Relaxation rate of a facilitated spin chain with additive rates

In equilibrium the sites of an infinite chain independently hold 0 or 1, with probabilities 2/3 and 1/3. Site i is redrawn at a rate equal to the number of the sets {i − 1}, {i + 1, i + 2} and {i + 2, i + 3} that hold only 1's. Bound the generator's gap Δ.

All bounds are rounded outwards (lower ones down, upper ones up). The percentage width comes from the printed bounds.

Minus the generator is H = Σhᵢ, where hᵢ = g(1 − average over site i), and the rate g depends on the context, which is written with a dot for that site. A site with 111 on its right is always mobile, so that string can spread to free any site, and only constants are invariant.

On 2 free sites (in parentheses) between fixed ones, the slowest blocks of H are
0(00,01)011 (and 3 more with this spectrum): [[1,−1], [−2,2]]/3, eigenvalues 0, 1
0(01,10,11)100 (and 1 more with this spectrum): [[1,0,−1], [0,1,−1], [−2,−2,4]]/3, eigenvalues 0, 1/3, 5/3
1(00,01,10,11)000 (and 2 more with this spectrum): [[1,0,−1,0], [0,1,0,−1], [−2,0,3,−1], [0,−2,−2,4]]/3, characteristic polynomial x(x − 1)(3x² − 6x + 1), eigenvalues 0, (3 − √6)/3, 1, (3 + √6)/3
1(00,01,10,11)011: [[2,−1,−1,0], [−2,3,0,−1], [−2,0,4,−2], [0,−2,−4,6]]/3, characteristic polynomial x(x − 1)(3x² − 12x + 10), eigenvalues 0, 1, (6 − √6)/3, (6 + √6)/3
1(00,01,10,11)100 (and 1 more with this spectrum): [[1,0,−1,0], [0,2,0,−2], [−2,0,3,−1], [0,−4,−2,6]]/3, characteristic polynomial x(9x³ − 36x² + 35x − 6), eigenvalues 0, 0.217, 1.18, 2.61

On 3 free sites, the slowest blocks of H are
0(010,011,100,101,110,111)000 (and 2 more with this spectrum): [[1,−1,0,0,0,0], [−2,3,0,0,0,−1], [0,0,1,0,−1,0], [0,0,0,1,0,−1], [0,0,−2,0,3,−1], [0,−2,0,−2,−2,6]]/3, characteristic polynomial x(x − 1)(9x² − 12x + 1)(9x² − 24x + 5), eigenvalues 0, (2 − √3)/3, (4 − √11)/3, 1, (2 + √3)/3, …
1(000,001,010,011,100,101,110,111)000 (and 2 more with this spectrum): [[1,0,0,0,−1,0,0,0], [0,1,0,0,0,−1,0,0], [0,0,2,−1,0,0,−1,0], [0,0,−2,4,0,0,0,−2], [−2,0,0,0,3,0,−1,0], [0,−2,0,0,0,3,0,−1], [0,0,−2,0,−2,0,5,−1], [0,0,0,−4,0,−2,−2,8]]/3, characteristic polynomial x(x − 1)(243x⁶ − 1944x⁵ + 5562x⁴ − 7056x³ + 3849x² − 676x + 30), eigenvalues 0, 0.0669, 0.197, 1, 1.06, …

Upper bounds. A test function Σₓe^(ikx)uₓ gives Δ ≤ f/S, its Dirichlet form over its variance, per site. Below, [w] is 1 where the string w occurs and 0 elsewhere. For u = [000000] at k = 0, f sums probability × rate × |change|² over one direction of each move that contributes: 00000(1→0)011 64/19683 × 2/3 × 4; 00000(1→0)110 64/19683 × 2/3 × 1; 00000(1→0)111 32/19683 × 4/3 × 1; 10000(1→0)011 32/19683 × 2/3 × 1; 1(1→0)00000 32/2187 × 2/3 × 1. S is the Fourier sum of the covariances at all distances, and both come from unrounded values. The best few distinct bounds from each length of string, with k the best multiple of π/2 or π/3 for each u:
u | mean | covariance at distance 0, 1, … | k | S | f | Δ ≤
[0] | 2/3 | 2/9 | 0 | 2/9 | 10/81 | 5/9
[00] | 4/9 | 20/81, 8/81 | 0 | 4/9 | 88/729 | 22/81
[01] | 2/9 | 14/81, −4/81 | π | 22/81 | 98/729 | 49/99
[000] | 8/27 | 152/729, 80/729, 32/729 | 0 | 376/729 | 176/2187 | 22/141
[100] | 4/27 | 92/729, −16/729, −16/729 | π/3 | 92/729 | 16/243 | 12/23
[0000] | 16/81 | 1040/6561, 608/6561, 320/6561, 128/6561 | 0 | 3152/6561 | 352/6561 | 22/197
[00000] | 32/243 | 0.114, 0.0704, 0.0412, 0.0217, … | 0 | 7840/19683 | 704/19683 | 22/245
[000000] | 64/729 | 0.0801, 0.0508, 0.0313, 0.0183, … | 0 | 0.3079 | 0.02384 | 0.0775
Optimizing u on 2, 3, 7, 9 sites (2, 4, 64, 256 parameters, 0.5 s) gives Δ ≤ 0.253, 0.143, 0.0426, 0.0336 at k = 0.

Lower bounds. Let εₘ be the least nonzero level of m consecutive terms with the worst fixed boundary. Terms more than 3 apart commute, so their products are ≥ 0, and ‖h‖ ≤ 3. Squaring the block and adding its translates, as Knabe did, then gives Δ ≥ (mεₘ − 3² × 3)/(m − 3), which no length below makes positive. More flexibly, a semidefinite program makes Σᵢⱼhᵢhⱼ/(m − |i − j|) − γΣhᵢ/m + Y⊗1 − 1⊗Y ≥ 0 on the block, where Y acts on the excited states of m − 1 terms, within each class of strings that they connect. Over all translates Y cancels and only distant products are missing, so H² ≥ γH and Δ ≥ γ.
m | largest matrix | εₘ ≥ | that boundary | unknowns in Y | γ | seconds
4 | 16 | 0.0393 | 1…000 | 383 | fails (≈ −0.29) | 0.1
5 | 32 | 0.0266 | 1…000 | 1775 | fails (≈ −0.036) | 2
6 | 64 | 0.0205 | 1…000 | 7631 | 0.00214 | 82
7 | 128 | 0.0171 | 1…000 | – | not run | 0.1
8 | 256 | 0.0148 | 1…000 | – | not run | 0.7

What mattered at m = 6. Each version of that inequality is limited by a worst block state (uncertified), whose products at distance 0, 1, … add up to about the best γ, in units of its energy. With Y = 0 it has 4, 21, 34, 13, 18, 10% of its energy on successive terms, whereas Y forces equal shares.
version | % of its energy in the leading contexts | products by distance | γ
Y = 0 | 0·011: 43, 0·111: 23, 1·111: 15, 1·011: 9, the rest: 10 | 1.613, 0.241, −1.549, −1.305, 0.066, 0.011 | none
no products beyond distance 3 | 0·011: 31, 0·111: 18, 1·100: 15, 0·110: 10, the rest: 26 | 1.342, −0.050, −1.159, −0.338 | none
full | 1·000: 34, 0·011: 24, 0·111: 11, 1·100: 9, the rest: 22 | 1.1939, −0.3321, −0.6410, −0.2853, 0.0544, 0.0122 | 0.00214

So 0.00214 ≤ Δ ≤ 0.0336, a width of 94% of the upper bound.